When does a Dirac level dive? Critical couplings of the softened Coulomb field 1/√(r² + 0.04r)

In the continuum in three dimensions (ħ = c = 1, unit mass), the radial Dirac equations are G′ + κG/r = (1 + E − V)F and F′ − κF/r = (1 − E + V)G. Here V = −ζf, with f = 1/√(r² + 0.04r). For κ = −1, 1 and −2, bound the ζ at which the lowest level reaches the lower continuum, E = −1. Errors are relative to that ζ.

Bounds are rounded outwards (lower ones down, upper ones up). Errors come from the printed numbers.

At E = −1, eliminating F leaves the form ∫[(G′ + κG/r)²/(ζf) + (2 − ζf)G²] dr, which is positive until the level dives. Completing the square with any y(r) gives ζ ≥ inf L, where L = (2 + y′ − 2κy/r)/((1 + y²)f). Setting the form to zero for a trial G, with averages in G², gives ζ ≤ (1 + √(1 + PK))/P, with P = ⟨f⟩ and K = ⟨(G′/G + κ/r)²/f⟩. From a simple start, and with coefficients from convex optimization, each step adds the term that does best and can be rounded and proved in interval arithmetic, with near ties going to the shorter formula. A few of the others, picked by rank, are compared with it, using unrounded and uncertified optima. The tables give L at a few radii, the lower bound's error, and the time to round and prove it. Errors are measured from the middle of a validated node count's interval.

Take κ = −1.
1. With y = 0.9, L = (2 + 1.8/r)/(1.81f) ≥ 1.3, tightest at r ≈ 0.12.
2. Adding ln(1 + 50r) removes 90% of the error. That gain would be 97% as large with r/(0.2 + r) and 46% with r e^(−20r). With y = 0.16 + 0.34 ln(1 + 50r), y′ + 2y/r = 0.32/r + 0.68 ln(1 + 50r)/r + 17/(1 + 50r) and L ≥ 1.493, tightest at r ≈ 0.013 and 0.20.
3. Adding √r removes 82% of the error. That gain would be 92% as large with ln(1 + 2r) and 35% with r/(0.25 + r²). With y = 0.164 + 0.2 ln(1 + 50r) + 0.81√r, y′ + 2y/r = 0.328/r + 0.4 ln(1 + 50r)/r + 10/(1 + 50r) + 2.025/√r and L ≥ 1.5096, tightest at r ≈ 0.046 and 0.36.
4. Adding r/(0.02 + r) removes 86% of the error. That gain would be 82% as large with ln(1 + 10r) and 50% with r e^(−2r). With y = 0.1 + 0.154 ln(1 + 50r) + 0.9637√r + 0.1135r/(0.02 + r), y′ + 2y/r = 0.2/r + 0.308 ln(1 + 50r)/r + 7.7/(1 + 50r) + 2.40925/√r + 5.675(3 + 100r)/(1 + 50r)² and L ≥ 1.51277, tightest at r ≈ 0.11 and 0.44.
A node count gives 1.513298 < ζ < 1.513299.
step | L(0.01) | L(0.05) | L(0.14) | L(0.36) | L(1) | error | time
1 | 2.25 | 1.41 | 1.30 | 1.47 | 2.14 | 14% | 9 ms
2 | 1.497 | 1.513 | 1.496 | 1.510 | 1.676 | 1.3% | 50 ms
3 | 1.5752 | 1.5099 | 1.5116 | 1.5096 | 1.5231 | 0.24% | 0.1 s
4 | 1.51681 | 1.51328 | 1.51284 | 1.51282 | 1.51523 | 0.035% | 0.2 s
G = r e^(−7.5r) has P ≈ 6.21369 and K = ⟨7.5²/f⟩ ≈ 12.3059, so ζ ≤ 1.578 (4.3%). G = r^(3/2) e^(−9.6r^(1/3)) has P ≈ 5.71141 and K = ⟨(0.5/r − 3.2/r^(2/3))²/f⟩ ≈ 10.0578, so ζ ≤ 1.51362 (0.021%).

Take κ = 1.
1. With y = −0.9, L = (2 + 1.8/r)/(1.81f) ≥ 1.3, tightest at r ≈ 0.12.
2. Adding ln(1 + 100r) removes 85% of the error. That gain would be 95% as large with r/(0.1 + r). With y = −2.1 + 0.527 ln(1 + 100r), y′ − 2y/r = 4.2/r + 1.054(50/(1 + 100r) − ln(1 + 100r)/r) and L ≥ 1.628, tightest at r ≈ 0.069 and 0.58.
3. Adding r/(0.000025 + r²) removes 78% of the error. That gain would be 92% as large with 1/(0.005 + r). With y = −1.79 + 0.441 ln(1 + 100r) − 0.0165r/(0.000025 + r²), y′ − 2y/r = 3.58/r + 0.882(50/(1 + 100r) − ln(1 + 100r)/r) + 660(1 + 120000r²)/(1 + 40000r²)² and L ≥ 1.672, tightest at r ≈ 0.0084, 0.054 and 0.32.
A node count gives 1.68443 < ζ < 1.68444.
step | L(0.009) | L(0.038) | L(0.1) | L(0.27) | L(0.9) | error | time
1 | 2.34 | 1.48 | 1.31 | 1.39 | 2.03 | 23% | 10 ms
2 | 2.156 | 1.661 | 1.637 | 1.663 | 1.677 | 3.4% | 50 ms
3 | 1.674 | 1.675 | 1.678 | 1.674 | 1.873 | 0.74% | 0.2 s
G = r² e^(−11r) has P ≈ 4.87011 and K = ⟨(3/r − 11)²/f⟩ ≈ 13.1394, so ζ ≤ 1.87 (11%). G = r² e^(−11r^(1/3)) has P ≈ 4.19815 and K = ⟨(3/r − 11/(3r^(2/3)))²/f⟩ ≈ 8.55495, so ζ ≤ 1.6855 (0.063%).

Take κ = −2.
1. With y = 0.9, L = (2 + 3.6/r)/(1.81f) ≥ 2.41, tightest at r ≈ 0.18.
2. Adding ln(1 + 10r) removes 94% of the error. That gain would be 95% as large with r/(0.2 + r). With y = 0.43 + 0.454 ln(1 + 10r), y′ + 4y/r = 1.72/r + 1.816 ln(1 + 10r)/r + 4.54/(1 + 10r) and L ≥ 2.592, tightest at r ≈ 0.11 and 0.52.
3. Adding r/√(0.0025 + r²) removes 77% of the error. That gain would be 88% as large with r/(0.0004 + r²). With y = 0.234 + 0.443 ln(1 + 10r) + 0.202r/√(0.0025 + r²), y′ + 4y/r = 0.936/r + 1.772 ln(1 + 10r)/r + 4.43/(1 + 10r) + 20.2(1 + 320r²)/(1 + 400r²)^(3/2) and L ≥ 2.6017, tightest at r ≈ 0.11 and 0.41.
A node count gives 2.60456 < ζ < 2.60457.
step | L(0.03) | L(0.089) | L(0.2) | L(0.41) | L(1) | error | time
1 | 3.09 | 2.51 | 2.42 | 2.56 | 3.16 | 7.5% | 9 ms
2 | 2.771 | 2.593 | 2.598 | 2.594 | 2.618 | 0.48% | 40 ms
3 | 2.6027 | 2.6026 | 2.6034 | 2.6020 | 2.6392 | 0.11% | 0.1 s
G = r² e^(−10r) has P ≈ 4.46978 and K = ⟨10²/f⟩ ≈ 26.9109, so ζ ≤ 2.688 (3.2%). G = r^(5/2) e^(−14r^(1/3)) has P ≈ 4.64070 and K = ⟨(0.5/r − 14/(3r^(2/3)))²/f⟩ ≈ 26.3310, so ζ ≤ 2.6073 (0.11%).

The local and trial bounds alone prove that κ = −1 dives before κ = 1, and prove that κ = 1 dives before κ = −2. With ζ = Z/137, they put the critical charge for κ = −1 between 207.2 and 207.4.